A bulk donor with Weyl spin–orbit coupling, in a Zeeman field

In effective atomic units, H = ½p² + 0.6σ·p − ½σ_z − 1/r, with Pauli matrices σ. Enclose E, the lowest level with J_z = L_z + σ_z/2 = 1/2, in the 3D continuum.

Bounds are rounded outwards (lower ones down, upper ones up). Gaps and percentages come from the printed numbers.

Without the attraction, H₀ has the lowest band ½p² − √((0.6p_x)² + (0.6p_y)² + (0.6p_z − 0.5)²). At its minimum the spin lies along the field, and the energy is E₀ = −0.6²/2 − 0.5 = −0.68.

Absorbing the coupling into a matrix gauge field costs at most (0.36 + 0.36 + 0.36)/2, so the diamagnetic inequality gives E ≥ −0.5 − 0.54 − 0.5 = −1.54. Giving 0.31p² to the attraction puts its lowest level in this sector, n = 1, at −0.5/0.62. Then the band of H₀ − 0.31p² starts at −0.6²/0.76 − 0.5 = −37/38. Together, E ≥ −1.7802. From above, the trial function e^(−λr) with nℓ, m, spin = 1s, 0, ↑ has ⟨H⟩ = 0.5λ² − λ − 0.5, and λ = 1 gives E ≤ −1.

To prove E ≥ ε, show that H − ε has no negative eigenvalue. For a share t of the kinetic energy, write H − ε = [t(p² + λ²)/2 − 1/r] + W. The bracket is diagonal in the Sturmians, which are Coulomb functions with the common exponent λ and ⟨1/r⟩ = 1, here times i^ℓ. Its entries are tλn − 1, with n = radial nodes + ℓ + 1, so only the first few are negative. If W ≥ 0, then W ≥ WP(PWP)⁻¹PW for any projector P (Aronszajn), and with P on a few Sturmians that leaves a finite matrix. For one function φ, with w = ⟨s, Wφ⟩ on each Sturmian s, the determinant changes sign, so that one negative eigenvalue is lifted, if ⟨φ, Wφ⟩ + Σw²/(tλn − 1) < 0. Sturmians left out of a table have w = 0.

Take t = 0.59, λ = 1.3 and ε = −1.46. Then the band of H₀ − 0.295p² starts at −0.6²/0.82 − 0.5 = −77/82. That is at least ε + tλ²/2 = −0.96145, so W ≥ 0. For the single Sturmian φ with nℓ, m, spin = 1s, 0, ↑,
  Wφ = [0.533/r + 0.615 + 0.6σ·p − ½σ_z]φ.
The table has each operator's element between s and φ at λ = 1. By scaling, w is their sum with the weights 0.615/1.3 ≈ 0.47308, 0.6 and −0.5/1.3 ≈ −0.38462, plus 0.533 for s = φ.
s (nℓ, m, spin) | overlap | σ·p | σ_z | w | tλn − 1 | w²/(tλn − 1)
1s, 0, ↑ | 1 | 0 | 1 | 0.6215 | −0.233 | −1.658
2s, 0, ↑ | −√2/2 | 0 | −√2/2 | −0.06255 | 0.534 | 0.007327
2p, 1, ↓ | 0 | −1 | 0 | −0.6000 | 0.534 | 0.6742
2p, 0, ↑ | 0 | √2/2 | 0 | 0.4243 | 0.534 | 0.3371
The last column and ⟨φ, Wφ⟩ = 0.6215 add up to −0.018 < 0. That lifts the bracket's only negative entry, so E ≥ −1.46.

A mixture φ = Σ c·s does better, at t = 0.43, λ = 1.5 and ε = −1.31. Then the band of H₀ − 0.215p² starts at −0.6²/1.14 − 0.5 = −31/38. That covers ε + tλ²/2 = −0.82625. With ⟨X⟩ for ⟨s, Xφ⟩ at λ = 1.5,
  w = ⟨s, Wφ⟩ = 0.855·n·c + 0.185⟨1⟩ + 0.6⟨σ·p⟩ − 0.5⟨σ_z⟩.
s (nℓ, m, spin) | c | ⟨1⟩ | ⟨σ·p⟩ | ⟨σ_z⟩ | w | tλn − 1 | w²/(tλn − 1)
1s, 0, ↑ | 20 | 14.276 | −7.5355 | 14.276 | 8.082 | −0.355 | −184.0
2s, 0, ↑ | −2 | −12.095 | 0 | −12.095 | 0.3899 | 0.29 | 0.52
2p, 1, ↓ | 4 | 5.333 | −20.00 | −5.333 | −1.507 | 0.29 | 7.831
2p, 0, ↑ | −5 | −6.6667 | 14.142 | −6.6667 | 2.035 | 0.29 | 14.28
3s, 0, ↑ | 0 | 1.633 | 4.351 | 1.633 | 2.096 | 0.935 | 4.699
3p, 1, ↓ | 0 | −2.6667 | 2.8284 | 2.6667 | −0.1296 | 0.935 | 0.018
3p, 0, ↑ | 0 | 3.333 | −2.000 | 3.333 | −2.250 | 0.935 | 5.414
3d, 1, ↓ | 0 | 0 | 3.071 | 0 | 1.843 | 0.935 | 3.633
3d, 0, ↑ | 0 | 0 | −2.508 | 0 | −1.505 | 0.935 | 2.422
Here Σ cw = 144.7 and the last column sums to −145.2. Their total is negative, so E ≥ −1.31.

Now P takes all Sturmians with n ≤ N. The upper bound is Rayleigh–Ritz's in the same shells, with its own λ, and both are checked in interval arithmetic.
N | functions | λ | t | lower | upper | gap/binding | seconds, given λ
1 | 1 | 1.4 | 0.55 | −1.45 | −1.00 | 0.74 | 0.009
2 | 4 | 1.5 | 0.43 | −1.307 | −1.270 | 0.061 | 0.009
3 | 9 | 1.2 | 0.54 | −1.2919 | −1.2886 | 0.0054 | 0.009
5 | 25 | 1.5 | 0.42 | −1.2904034 | −1.290377 | 4.3e-5 | 0.01
7 | 49 | 1.2 | 0.54 | −1.29039352 | −1.29039338 | 2.3e-7 | 0.01
The binding energy obeys 0.61039338 ≤ E₀ − E ≤ 0.61039352, and relative gaps use its lower end. The earlier lower bounds fall short of the best upper one by 41% (diamagnetic inequality), 80% (shared kinetic energy), 28% (one-function projection) and 3.2% (mixture).

Perturbation theory from −1/2 adds −0.5 at first order, and −0.54 (ℓ = 1) at second order. Its total, −1.540, is below the best lower bound by 41% of the binding energy.

Keeping only the lowest angular momenta, at N = 5 and the same λ, with t searched afresh:
max ℓ | its weight in ψ at N = 7 (uncertified) | lower | upper
0 | 0.7676 | −1.45 | −0.99
1 | 0.2223 | −1.2984 | −1.2807
2 | 0.0098 | −1.29062 | −1.29007
3 | 2.9e-4 | −1.290407 | −1.290370

The best Ritz function's moments (uncertified), with the first trial's in brackets, are ⟨1/r⟩ ≈ 1.14 (1.00), ⟨r⟩ ≈ 1.29 (1.50), ⟨σ·p⟩ ≈ −0.920 (0) and ⟨σ_z⟩ ≈ 0.893 (1.00).

Other levels, bounded the same way:
sector | level | lower | upper | level − E ≥ | ≤
J_z = −1/2 | 1 | −0.90517 | −0.90516 | 0.38522 | 0.38524
J_z = 3/2 | 1 | −0.85983 | −0.85982 | 0.43056 | 0.43058
J_z = −3/2 | 1 | −0.76974 | −0.76973 | 0.52065 | 0.52067

Varying the Zeeman field:
Zeeman field | E₀ | binding at least | at most
0 | −0.18 | 0.71343 | 0.71345
0.25 | −0.43 | 0.64567 | 0.64570
0.5 | −0.68 | 0.61039 | 0.61040
1 | −1.18 | 0.57446 | 0.57450
2 | −2.18 | 0.54532 | 0.54533